Two-dimensional Be³⁺, 0.9 bohr off the centre of a cavity of radius 1, odd in x: a lower bound from the local energy, built term by term

An electron moves in the xz plane at distance a from a nucleus A of charge 4, fixed on the z axis at z = −0.45. Its distance from the point B on that axis at z = 0.45 is b, and a hard wall confines it to b ≤ 1. E is the lowest level that is odd in x. In atomic units
  H = −∇²/2 + V, with V = −4/a.
A large variational calculation gives E ≈ 2.74994 (computed). The task is to prove a lower bound without a basis set.

The configurations are |a − b| ≤ 0.9 ≤ a + b with b ≤ 1. Let c = (a² + b² − 0.81)/(2ab), the cosine of the angle between the directions to A and B. The lowest state is unique and has no nodes beyond those that its symmetry forces, so it is χ times a function of a and b, where χ = x. As ∇²χ = 0, ∇²(χf) = χΔf, where Δf = ∇²f + 2∇χ·∇f/χ. Then
  |∇a|² = 1, |∇b|² = 1, ∇a·∇b = c, Δa = 3/a, Δb = 3/b.

The local energy of φ = χ exp(−S) is
  W = Hφ/φ = V + ΔS/2 − |∇S|²/2.
For any state ψ of this form, integration by parts gives ⟨ψ|H − W|ψ⟩ = ∫|∇ψ − ψ∇φ/φ|²/2 ≥ 0, so E ≥ inf W (Barta's inequality). Here S must be finite inside the region. It may have cusps, but no kink across a line, which would add a delta function to W. W is concave in the coefficients of S, so optimizing them is a convex problem with one constraint for each configuration, and only a few constraints are active. Adding a multiple of f to S changes W at the rate Δf/2 − ∇S·∇f. It can raise the best bound by at most its coefficient times the sum of these rates, weighted by the active constraints' Lagrange multipliers. Limits are for ε → 0⁺. Where W diverges, the constraint is that its leading coefficient is not negative, and the rates are those of that coefficient. The rates use the printed coefficients. Multipliers and optimized values are only computed. The multipliers add up to 1, apart from those where W diverges, and negligible ones are left out. “Proved” means that W ≥ the bound, with its denominators cleared, was verified rigorously for all configurations by Bernstein subdivision. Proved bounds are rounded down, and the gaps and their percentages come from the bounds and E as printed.

Start with S = αa + β ln(1 − b²), for which
  W = (3α − 8)/(2a) − α²/2 − 4β/(1 − b²) + 2αβbc/(1 − b²) − 2(β² + β)b²/(1 − b²)².
With β = −0.6 and α = 2.7, E ≥ −2.5 is proved, which leaves a gap of 5.2 to the computed E.
At the optimum, the active constraints are:
  (1) a = 1.56, b = 0.66 (on the axis, on the side of B): multiplier 1
  (2) a = ε, b = 0.9 + ε (at A): εW → 3α/2 − 4, multiplier 2.2
Constraint (1) lies on a = 0.9 + b, where
  W = −4β/(1 − b²) − 2βb²/(1 − b²)² + 5(3α − 8)/(9 + 10b) − (α − 2βb/(1 − b²))²/2.

Each new term comes from a scan of simple ones, with constants sized from the variational wave function. Every candidate in turn is added, with all the coefficients roughly optimized, and one is picked by how much of the gap it closes, with a penalty for a long Δf. The other candidates shown are sampled afterwards, favouring those that gain, but leaving out any that beat it or nearly tie. Pairs of the candidates shown are tried too, though some may be skipped. A pair is kept only if it looks clearly better than those tried that include the term picked and have no tiny coefficient. The search also tries dropping a term that it added earlier, or changing any constant in it. These tries are reported only when they are adopted.

Round 1. About 40 candidates are tried for a term γf, including these:
  f = a²/(0.3 + a), Δf = 8/(0.3 + a) − 7a/(0.3 + a)² + 2a²/(0.3 + a)³.
  f = ab⁴, Δf = 24ab² + 3b⁴/a + 8b³c.
  f = a(a² − b²), Δf = 7a − 3b²/a − 4bc.
  f = b²/(0.3 + a), Δf = 8/(0.3 + a) − 3b²/(a(0.3 + a)²) − 4bc/(0.3 + a)² + 2b²/(0.3 + a)³.
  f = (a² − b²)², Δf = 162/25.
  f = b⁶, Δf = 48b⁴.
  f = b⁴/(0.3 + a), Δf = 24b²/(0.3 + a) − 3b⁴/(a(0.3 + a)²) − 8b³c/(0.3 + a)² + 2b⁴/(0.3 + a)³.
With all the coefficients optimized again:
  f | rates at (1), (2) | weighted sum | best γ | bound
  a²/(0.3 + a) | −3.0, 0 | −3 | −2.5 | 0.4
  ab⁴ | 1.3, 0.98 | 3.5 | 0.22 | −1.8
  a(a² − b²) | −16, −1.2 | −19 | −0.58 | 1.1
  b²/(0.3 + a) | −0.68, −14 | −31 | −0.15 | 0.4
  (a² − b²)² | −26, 0 | −26 | −0.25 | 0.2
  b⁶ | 1.5, 0 | 1.5 | 0.32 | −2.0
  b⁴/(0.3 + a) | 0.14, −11 | −24 | −0.16 | 0.7
Keep a(a² − b²), so that S = αa + β ln(1 − b²) + γa(a² − b²).
With γ = −0.6, β = −0.93 and α = 2.7, E ≥ 1.1 is proved, which leaves a gap of 1.6.
At the optimum, the active constraints are:
  (1) a = 0.95, b = 0.05 (on the axis, on the side of B): multiplier 0.72
  (2) a = 0.95, b = 0.59 (on the side of B): multiplier 0.27
  (3) a = 0.06, b = 0.96 (on the axis, on the side of A): multiplier 0.01
Constraint (3) lies on a = b − 0.9, where
  W = γ(10b − 9)/5 − 2γb − 4β/(1 − b²) − 2βb²/(1 − b²)² + 5(3α − 8)/(10b − 9) − 27γ(20b − 9)/(20(10b − 9)) − (α − 0.09γ(20b − 9) + 0.02γ(10b − 9)² − 0.2γb(10b − 9) − 2βb/(1 − b²))²/2.

Round 2. About 40 candidates are tried for a term δf, including these:
  f = b, Δf = 3/b. It makes εW → 3δ/2 at a = 0.9 + ε, b = ε, so δ ≥ 0.
  f = a³b², Δf = 8a³ + 15ab² + 12a²bc.
  f = ab, Δf = 3a/b + 3b/a + 2c. It makes εW → 27δ/20 at a = 0.9 + ε, b = ε, so δ ≥ 0.
  f = ab², Δf = 8a + 3b²/a + 4bc.
  f = a⁴, Δf = 24a².
One more from the sample is left out, because its weighted sum of rates is unreliable.
With all the coefficients optimized again:
  f | rates at (1), (2), (3) | weighted sum | best δ | bound
  b | 29, −0.32, −25 | 21 | 0.11 | 1.22
  a³b² | 3.6, 2.2, 0.17 | 3.2 | 0.11 | 1.33
  ab | 28, −0.28, −1.5 | 20 | 0.24 | 1.38
  ab² | 3.8, 0.84, −1.9 | 2.9 | 0.25 | 1.59
  a⁴ | 6.6, 3.2, 0.021 | 5.6 | 0.16 | 1.71
Keep a⁴, so that S = αa + β ln(1 − b²) + γa(a² − b²) + δa⁴.
With δ = 0.16, γ = −0.63, β = −0.92 and α = 2.29, E ≥ 1.66 is proved, which leaves a gap of 1.1.
At the optimum, the active constraints are:
  (1) a = 0.75, b = 0.15 (between A and B): multiplier 0.757
  (2) a = 1.14, b = 0.82 (on the side of B): multiplier 0.23
  (3) a = 0.043, b = 0.943 (on the axis, on the side of A): multiplier 0.01
  (4) a = 1.8, b = 0.9 (on the axis, on the side of B): multiplier 0.003
Constraint (1) lies on a = 0.45 + 0.5ℓ, b = 0.45 − 0.5ℓ for some ℓ, where
  W = γ(9 + 10ℓ)/10 + 3δ(9 + 10ℓ)²/100 + γ(9 − 10ℓ)/10 − 1600β/((11 + 10ℓ)(29 − 10ℓ)) − 800β(9 − 10ℓ)²/((11 + 10ℓ)²(29 − 10ℓ)²) + 10(3α − 8)/(9 + 10ℓ) + 27γℓ/(9 + 10ℓ) − (α + γ(9 + 10ℓ)²/200 + γ(81 − 100ℓ²)/200 + δ(9 + 10ℓ)³/2000 + 9γℓ/10 + 40β(9 − 10ℓ)/((11 + 10ℓ)(29 − 10ℓ)))²/2.

Round 3. About 40 candidates are tried for a term ηf, including these:
  f = a²/(0.3 + a).
  f = a³b².
  f = a²b², Δf = 8a² + 8b² + 8abc.
  f = b²/(3 + a)², Δf = 8/(3 + a)² − 6b²/(a(3 + a)³) − 8bc/(3 + a)³ + 6b²/(3 + a)⁴.
With all the coefficients optimized again:
  f | rates at (1), (2), (3), (4) | weighted sum | best η | bound
  a²/(0.3 + a) | 0.916, −3.30, 6.07, −10.1 | −0.035 | no gain (meaning under about 1% of what is left to gain)
  a³b² | 1.4, −13, 0.20, −150 | −2.4 | −0.19 | 1.94
  a²b² | 2.0, −11, 2.2, −75 | −1.2 | −0.20 | 1.81
  b²/(3 + a)² | 0.32, −0.35, −4.5, −0.58 | 0.12 | 0.62 | 1.75
Keep a³b², so that S = αa + β ln(1 − b²) + γa(a² − b²) + δa⁴ + ηa³b².
With η = −0.2, δ = 0.34, γ = −0.83, β = −0.92 and α = 2.14, E ≥ 1.93 is proved, which leaves a gap of 0.82.
At the optimum, the active constraints are:
  (1) a = 0.89, b = 0.68 (on the side of B): multiplier 0.59
  (2) a = 0.65, b = 0.25 (between A and B): multiplier 0.33
  (3) a = 1.63, b = 0.73 (on the axis, on the side of B): multiplier 0.06
  (4) a = 0.046, b = 0.946 (on the axis, on the side of A): multiplier 0.02

Round 4. About 35 candidates are tried for a term ζf, including these:
  f = b⁴/(0.3 + a).
  f = b²/(0.3 + a).
  f = b³, Δf = 15b.
  f = a/(1.5 − b²), Δf = 3/(a(1.5 − b²)) + 8a/(1.5 − b²)² + 4bc/(1.5 − b²)² + 8ab²/(1.5 − b²)³.
With all the coefficients optimized again:
  f | rates at (1), (2), (3), (4) | weighted sum | best ζ | bound
  b⁴/(0.3 + a) | 0.76, 0.91, −0.49, −260 | −4.5 | −0.062 | 2.03
  b²/(0.3 + a) | −0.60, 5.1, −1.2, −190 | −2.5 | −0.013 | 1.95
  b³ | 0.086, 2.0, −1.9, −45 | −0.30 | no gain
  a/(1.5 − b²) | 0.45, 2.3, −3.1, 23 | 1.3 | 0.16 | 2.09
Keep a/(1.5 − b²), so that S = αa + β ln(1 − b²) + γa(a² − b²) + δa⁴ + ηa³b² + ζa/(1.5 − b²).
With ζ = 0.16, η = −0.24, δ = 0.3, γ = −0.745, β = −0.926 and α = 2.04, E ≥ 2.07 is proved, which leaves a gap of 0.68.
At the optimum, the active constraints are:
  (1) a = 0.685, b = 0.215 (between A and B): multiplier 0.613
  (2) a = 0.92, b = 0.73 (on the side of B): multiplier 0.15
  (3) a = 1.5, b = 0.6 (on the axis, on the side of B): multiplier 0.13
  (4) a = 0.94, b = 0.86 (on the side of B): multiplier 0.1
  (5) a = 0.054, b = 0.954 (on the axis, on the side of A): multiplier 0.007

Round 5. About 35 candidates are tried for a term κf, including these:
  f = b²/(3 + a)².
  f = ln(1 + a² − b²), Δf = −81/(25(1 + a² − b²)²).
  f = ab².
  f = b³.
  f = ln(3 + a²), Δf = 8/(3 + a²) − 4a²/(3 + a²)².
  f = ln(3 + a² − b²), Δf = −81/(25(3 + a² − b²)²).
  f = a²b².
With all the coefficients optimized again:
  f | rates at (1), (2), (3), (4), (5) | weighted sum | best κ | bound
  b²/(3 + a)² | 0.34, −0.15, 0.00089, −0.58, −4.7 | 0.095 | 1.4 | 2.17
  ln(1 + a² − b²) | −1.9, −0.17, −2.2, 2.6, 250 | 0.53 | 0.050 | 2.10
  ab² | 2.6, −2.3, 0.62, −11, 4.3 | 0.26 | 0.13 | 2.11
  b³ | 1.73, −1.58, 1.03, −11.5, −55.0 | −0.58 | −0.043 | 2.10
  ln(3 + a²) | 0.73, −0.49, −1.2, −1.6, 0.51 | 0.062 | 0.40 | 2.10
  ln(3 + a² − b²) | −0.60, 0.16, −1.3, 1.2, 19 | −0.26 | −1.2 | 2.27
  a²b² | 1.59, −1.69, 1.89, −11.3, 1.49 | −0.15 | −0.15 | 2.10
Keep ln(3 + a² − b²), so that S = αa + β ln(1 − b²) + γa(a² − b²) + δa⁴ + ηa³b² + ζa/(1.5 − b²) + κ ln(3 + a² − b²).
With κ = −1.2, ζ = 0.4, η = −0.17, δ = 0.18, γ = −0.41, β = −0.77 and α = 1.86, E ≥ 2.25 is proved, which leaves a gap of 0.50.
At the optimum, the active constraints are:
  (1) a = 0.77, b = 0.51 (on the side of B): multiplier 0.715
  (2) a = 1.39, b = 0.49 (on the axis, on the side of B): multiplier 0.15
  (3) a = 0.87, b = 0.86 (on the side of B): multiplier 0.12
  (4) a = 0.032, b = 0.932 (on the axis, on the side of A): multiplier 0.008
  (5) a = 1.83, b = 0.93 (on the axis, on the side of B): multiplier 0.007

Round 6. About 35 candidates are tried for a term νf, including these:
  f = b²/(0.3 + a)², Δf = 8/(0.3 + a)² − 6b²/(a(0.3 + a)³) − 8bc/(0.3 + a)³ + 6b²/(0.3 + a)⁴.
  f = ab. It makes εW → 27ν/20 at a = 0.9 + ε, b = ε, so on its own it needs ν ≥ 0.
  f = a²/(1 + a), Δf = 8/(1 + a) − 7a/(1 + a)² + 2a²/(1 + a)³.
  f = ab².
  f = ln(0.3 + a²), Δf = 8/(0.3 + a²) − 4a²/(0.3 + a²)².
  f = a²/(0.3 + a²), Δf = 720/(3 + 10a²)³.
With all the coefficients optimized again:
  f | rates at (1), (2), (3), (4), (5) | weighted sum | best ν | bound
  b²/(0.3 + a)² | 2.0, 0.35, −4.1, −1600, −2.9 | −12 | −0.034 | 2.37
  ab | 1.12, 0.927, −7.26, 30.4, −35.9 | 0.061 | no gain
  a²/(1 + a) | 0.582, −1.17, −1.88, 2.86, −12.1 | −0.047 | −0.25 | 2.27
  ab² | 1.8, 2.7, −9.5, 29, −53 | 0.41 | 0.11 | 2.28
  ln(0.3 + a²) | 0.65, −2.2, −5.1, 10, −14 | −0.50 | −0.81 | 2.44
  a²/(0.3 + a²) | −0.28, −0.40, −1.8, 10, −1.2 | −0.40 | −0.42 | 2.41
Some of their pairs, including the one that looked best, as νf + τg:
  f | g | best ν, τ | bound
  b²/(0.3 + a)² | a²/(0.3 + a²) | −0.027, −0.37 | 2.49
  ab | ln(0.3 + a²) | 0.012, −0.81 | 2.44
  ln(0.3 + a²) | a²/(0.3 + a²) | −0.52, −0.25 | 2.48
  b²/(0.3 + a)² | ab² | −0.043, 0.31 | 2.53
Keep b²/(0.3 + a)² and ab², so that S = αa + β ln(1 − b²) + γa(a² − b²) + δa⁴ + ηa³b² + ζa/(1.5 − b²) + κ ln(3 + a² − b²) + νb²/(0.3 + a)² + τab².
With τ = 0.3, ν = −0.04, κ = −1.9, ζ = 0.2, η = 0, δ = −0.07, γ = 0.134, β = −0.813 and α = 1.71, E ≥ 2.52 is proved, which leaves a gap of 0.23.

In all, S = 1.71a − 0.813 ln(1 − b²) + 0.134a(a² − b²) − 0.07a⁴ + 0.2a/(1.5 − b²) − 1.9 ln(3 + a² − b²) − 0.04b²/(0.3 + a)² + 0.3ab²
gives E ≥ 2.52. The gap is 4.4% of the first one. Optimized, all the terms give 2.53, and leaving out one that was added earlier would give:
  without a(a² − b²): 2.51
  without a⁴: 2.51
  without a³b²: 2.53
  without a/(1.5 − b²): 2.38
  without ln(3 + a² − b²): 2.12
  without b²/(0.3 + a)²: 2.28